A sum of squares for a Kitaev–Γ model on two triangles that share a side

Each site has a spin ½ with Pauli matrices X, Y, Z, and a string is a product of these. Enclose the lowest eigenvalue E₀ of
  (a) H = −3Y₁Y₂ − 3Z₁Z₃ − 3X₂X₃ − 3Z₂Z₄ − 3Y₃Y₄ + X₁Z₂ + Z₁X₂ + X₁Y₃ + Y₁X₃ + Y₂Z₃ + Z₂Y₃ + X₂Y₄ + Y₂X₄ + X₃Z₄ + Z₃X₄
  (b) H = −3Z₁Z₂ − 3X₁X₃ + 3Y₂Y₃ − 3X₂X₄ − 3Z₃Z₄ − X₁Y₂ − Y₁X₂ − Y₁Z₃ − Z₁Y₃ + X₂Z₃ + Z₂X₃ − Y₂Z₄ − Z₂Y₄ − X₃Y₄ − Y₃X₄

Bounds are rounded outwards (lower ones down, upper ones up). Unless stated otherwise, percentages come from the rounded numbers as printed.

(a) Giving each term its own lowest eigenvalue, E₀ ≥ −25. The aim is to write the energy as a constant plus squares A†A, whose means cannot be negative. H is unchanged by the site permutation (1 4)(2 3). Average the ground state over the group that this generates, and write ≃ between operators that then have equal means. Then H ≃ −6Y₁Y₂ − 6Z₁Z₃ − 3X₂X₃ + 2X₁Z₂ + 2Z₁X₂ + 2X₁Y₃ + 2Y₁X₃ + 2Y₂Z₃. In A†A, two strings with real coefficients leave a cross term only if they commute, and a relative factor i reverses that. Take
  A₁ = 6Y₁ − 10Y₂ + X₂ − 3iZ₂X₃ − 2iY₂Y₃ − iY₃X₄ + 5iX₂Z₄ + 2iY₃Z₄ + 2iZ₂Y₄
    A₁†A₁ = 184 − 120Y₁Y₂ + 12Y₁X₂ − 60X₂X₃ − 100Z₂Z₄ + 40X₂Y₄ − 6Y₂X₃ + 4Z₂Y₃ + 4Y₂Y₄ + 12X₂Z₃ − 12X₃Y₄ − 16Y₂X₄ − 8Y₂Z₄ + 20X₂Y₃ ≃ 184 − 120Y₁Y₂ − 60X₂X₃ − 100Z₁Z₃ + 40Y₁X₃ + 14Y₂X₃ + 4Y₂Z₃ + 4Y₁Y₃ + 12Z₂X₃ − 16X₁Y₃ − 8Z₁Y₃
  A₂ = 2Y₂ + 9X₃ + 5Z₄ − 5iX₁X₂ − 11iZ₁Z₂ − iZ₁X₃ + 9iX₁Z₃ + 10iZ₂Z₃ − 2iZ₁Y₃ − 4iX₂Y₃ + 3iY₂Y₃
    A₂†A₂ = 467 − 44Y₂X₃ + 20Y₂Z₄ + 160X₁Z₂ + 60Z₁X₂ − 58X₂Z₃ + 208Z₂Y₃ + 90X₃Z₄ + 202X₁Y₃ − 184Z₁Z₃ − 54Y₂Z₃ − 110Y₁Y₂ + 22Z₂X₃ − 18Y₁Y₃ + 36Y₁X₃ − 60X₂X₃ − 12Z₁Y₂ ≃ 467 − 44Y₂X₃ + 20Z₁Y₃ + 160X₁Z₂ + 150Z₁X₂ − 36Z₂X₃ + 154Y₂Z₃ + 202X₁Y₃ − 184Z₁Z₃ − 110Y₁Y₂ − 18Y₁Y₃ + 36Y₁X₃ − 60X₂X₃ − 12Z₁Y₂
Let W = 3A₁†A₁ + A₂†A₂, and compare it with the energy term by term:
operator | coefficient in W | in 80H
Y₁Y₂ | 3·(−120) − 110 = −470 | −480
Z₁Z₃ | 3·(−100) − 184 = −484 | −480
X₂X₃ | 3·(−60) − 60 = −240 | −240
X₁Z₂ | 160 | 160
Z₁X₂ | 150 | 160
X₁Y₃ | 3·(−16) + 202 = 154 | 160
Y₁X₃ | 3·40 + 36 = 156 | 160
Y₂Z₃ | 3·4 + 154 = 166 | 160
Y₂X₃ | 3·14 − 44 = −2 | 0
Y₁Y₃ | 3·4 − 18 = −6 | 0
Z₂X₃ | 3·12 − 36 = 0 | 0
Z₁Y₃ | 3·(−8) + 20 = −4 | 0
Z₁Y₂ | −12 | 0
1 | 3·184 + 467 = 1019 | 0
So 80H ≃ W − 1019 − 10Y₁Y₂ + 4Z₁Z₃ + 10Z₁X₂ + 6X₁Y₃ + 4Y₁X₃ − 6Y₂Z₃ + 2Y₂X₃ + 6Y₁Y₃ + 4Z₁Y₃ + 12Z₁Y₂. As ⟨W⟩ ≥ 0 and no string's mean exceeds 1 in size, E₀ ≥ (−1019 − 10 − 4 − 10 − 6 − 4 − 6 − 2 − 6 − 4 − 12)/80 = −13.5375.

For an upper bound, start from the state with X₁Z₂ = Z₃X₄ = −1, Y₁Y₂ = Y₃Y₄ = 1. With c = cos θ and s = sin θ, U = exp(iθG/2) has U†PU = cP + i·sPG if P anticommutes with G. Apply U in turn for
  G = Y₁X₂Z₄, c₁ = 12/13, s₁ = −5/13
  G = Y₁Z₂Z₃, c₂ = 12/13, s₂ = −5/13
  G = X₂Y₃X₄, c₃ = 24/25, s₃ = 7/25
Only products of the fixed strings have nonzero means in the starting state, so ⟨Y₁Y₂⟩ = ⟨Y₃Y₄⟩ = c₁c₂c₃ = 3456/4225, ⟨Z₁Z₃⟩ = −s₂c₃ = 24/65, ⟨X₂X₃⟩ = c₁s₃ = 84/325, ⟨Z₂Z₄⟩ = −s₁ = 5/13, ⟨X₁Z₂⟩ = −c₂c₃ = −288/325, ⟨Z₁X₂⟩ = −c₁ = −12/13, ⟨X₁Y₃⟩ = ⟨Y₁X₃⟩ = ⟨Y₂Z₃⟩ = ⟨Z₂Y₃⟩ = ⟨X₂Y₄⟩ = ⟨Y₂X₄⟩ = 0, ⟨X₃Z₄⟩ = −c₂ = −12/13, ⟨Z₃X₄⟩ = −c₁c₃ = −288/325. This gives ⟨H⟩ = −3·(3456/4225) − 3·(24/65) − 3·(84/325) − 3·(5/13) − 3·(3456/4225) − 288/325 − 12/13 − 12/13 − 288/325 = −9771/845 ≤ −11.5633.

Hence −13.5375 ≤ E₀ ≤ −11.5633, a gap of 17% of the trial energy's depth below the spectrum's mean (at 0). Numerically (uncertified) E₀ ≈ −12.3781, so the lower bound has 59% of the slack. Of the unrounded lower bound's slack in the ground state, in shares rounded to add up, the squares in turn hold 25%, 23%, and the leftover terms 52%.

(b) Term by term, E₀ ≥ −25. Average as before. Then H ≃ −6Z₁Z₂ − 6X₁X₃ + 3Y₂Y₃ − 2X₁Y₂ − 2Y₁X₂ − 2Y₁Z₃ − 2Z₁Y₃ + 2Z₂X₃. Take
  A₁ = 3Z₂ − 4Y₂ − 10Y₃ + 3X₂ − 5iX₁Z₃ + 6iX₃Z₄
    A₁†A₁ = 195 − 60Z₂Y₃ + 80Y₂Y₃ − 60X₂Y₃ − 100X₁X₃ − 120Z₃Z₄ ≃ 195 − 60Y₂Z₃ + 80Y₂Y₃ − 60Y₂X₃ − 100X₁X₃ − 120Z₁Z₂
  A₂ = 3Y₂ + 5Z₃ − 6Z₄ + iY₁Z₂ + iX₂X₃ − 2iY₂X₃ − 3iX₁Y₃
    A₂†A₂ = 85 + 30Y₂Z₃ − 36Y₂Z₄ − 6Y₁X₂ + 6Z₂X₃ − 60Z₃Z₄ − 10X₂Y₃ + 20Y₂Y₃ − 30X₁X₃ ≃ 85 + 30Y₂Z₃ − 36Z₁Y₃ − 6Y₁X₂ + 6Z₂X₃ − 60Z₁Z₂ − 10Y₂X₃ + 20Y₂Y₃ − 30X₁X₃
  A₃ = 1 + Z₂X₃ − Z₂Y₄ − X₃Y₄
    A₃² = 4 + 4Z₂X₃ − 4Z₂Y₄ − 4X₃Y₄ ≃ 4 + 4Z₂X₃ − 4Y₁Z₃ − 4Y₁X₂
  A₄ = Y₁Z₃ − Z₁Y₃ + iZ₁Y₂Z₃ + iY₁Y₂Y₃
    A₄†A₄ = 4 − 4X₁X₃ − 4X₁Y₂ + 4Y₂X₃
Let W = A₁†A₁ + 2A₂†A₂ + 17A₃² + 20A₄†A₄:
operator | in W | in 40H
Z₁Z₂ | −120 + 2·(−60) = −240 | −240
X₁X₃ | −100 + 2·(−30) + 20·(−4) = −240 | −240
Y₂Y₃ | 80 + 2·20 = 120 | 120
X₁Y₂ | 20·(−4) = −80 | −80
Y₁X₂ | 2·(−6) + 17·(−4) = −80 | −80
Y₁Z₃ | 17·(−4) = −68 | −80
Z₁Y₃ | 2·(−36) = −72 | −80
Z₂X₃ | 2·6 + 17·4 = 80 | 80
Y₂Z₃ | −60 + 2·30 = 0 | 0
Y₂X₃ | −60 + 2·(−10) + 20·4 = 0 | 0
1 | 195 + 2·85 + 17·4 + 20·4 = 513 | 0
So 40H ≃ W − 513 − 12Y₁Z₃ − 8Z₁Y₃. Thus E₀ ≥ (−513 − 12 − 8)/40 = −13.325.

For an upper bound, start from the state with Y₁X₂ = Z₁Z₂ = Y₃X₄ = Z₃Z₄ = 1. Apply U in turn for
  G = X₂Z₃Y₄, c₁ = 12/13, s₁ = −5/13
  G = X₁Z₃X₄, c₂ = 12/13, s₂ = 5/13
  G = Y₂X₃Z₄, c₃ = 12/13, s₃ = −5/13
  G = Y₂Y₃Y₄, c₄ = 40/41, s₄ = 9/41
Then ⟨Z₁Z₂⟩ = c₁c₂c₃c₄ = 69120/90077, ⟨X₁X₃⟩ = s₂c₄ = 200/533, ⟨Y₂Y₃⟩ = c₁c₂s₃ = −720/2197, ⟨X₂X₄⟩ = −s₁ = 5/13, ⟨Z₃Z₄⟩ = c₁c₂c₃ = 1728/2197, ⟨X₁Y₂⟩ = c₁ = 12/13, ⟨Y₁X₂⟩ = c₂c₃c₄ = 5760/6929, ⟨Y₁Z₃⟩ = s₁c₂s₃s₄ = 2700/90077, ⟨Z₁Y₃⟩ = ⟨X₂Z₃⟩ = ⟨Z₂X₃⟩ = 0, ⟨Y₂Z₄⟩ = c₂s₄ = 108/533, ⟨Z₂Y₄⟩ = −s₁c₂s₄ = 540/6929, ⟨X₃Y₄⟩ = c₁c₃c₄ = 5760/6929, ⟨Y₃X₄⟩ = c₂c₄ = 480/533. This gives ⟨H⟩ = −3·(69120/90077) − 3·(200/533) + 3·(−720/2197) − 3·(5/13) − 3·(1728/2197) − 12/13 − 5760/6929 − 2700/90077 − 108/533 − 540/6929 − 5760/6929 − 480/533 ≤ −11.7210.

Hence −13.325 ≤ E₀ ≤ −11.7210, a gap of 14% of the trial energy's depth below the spectrum's mean (at 0). Numerically E₀ ≈ −12.5832, so the upper bound has 54% of the slack. The squares hold 23%, 30%, 9%, 8%, and the leftover terms 30%.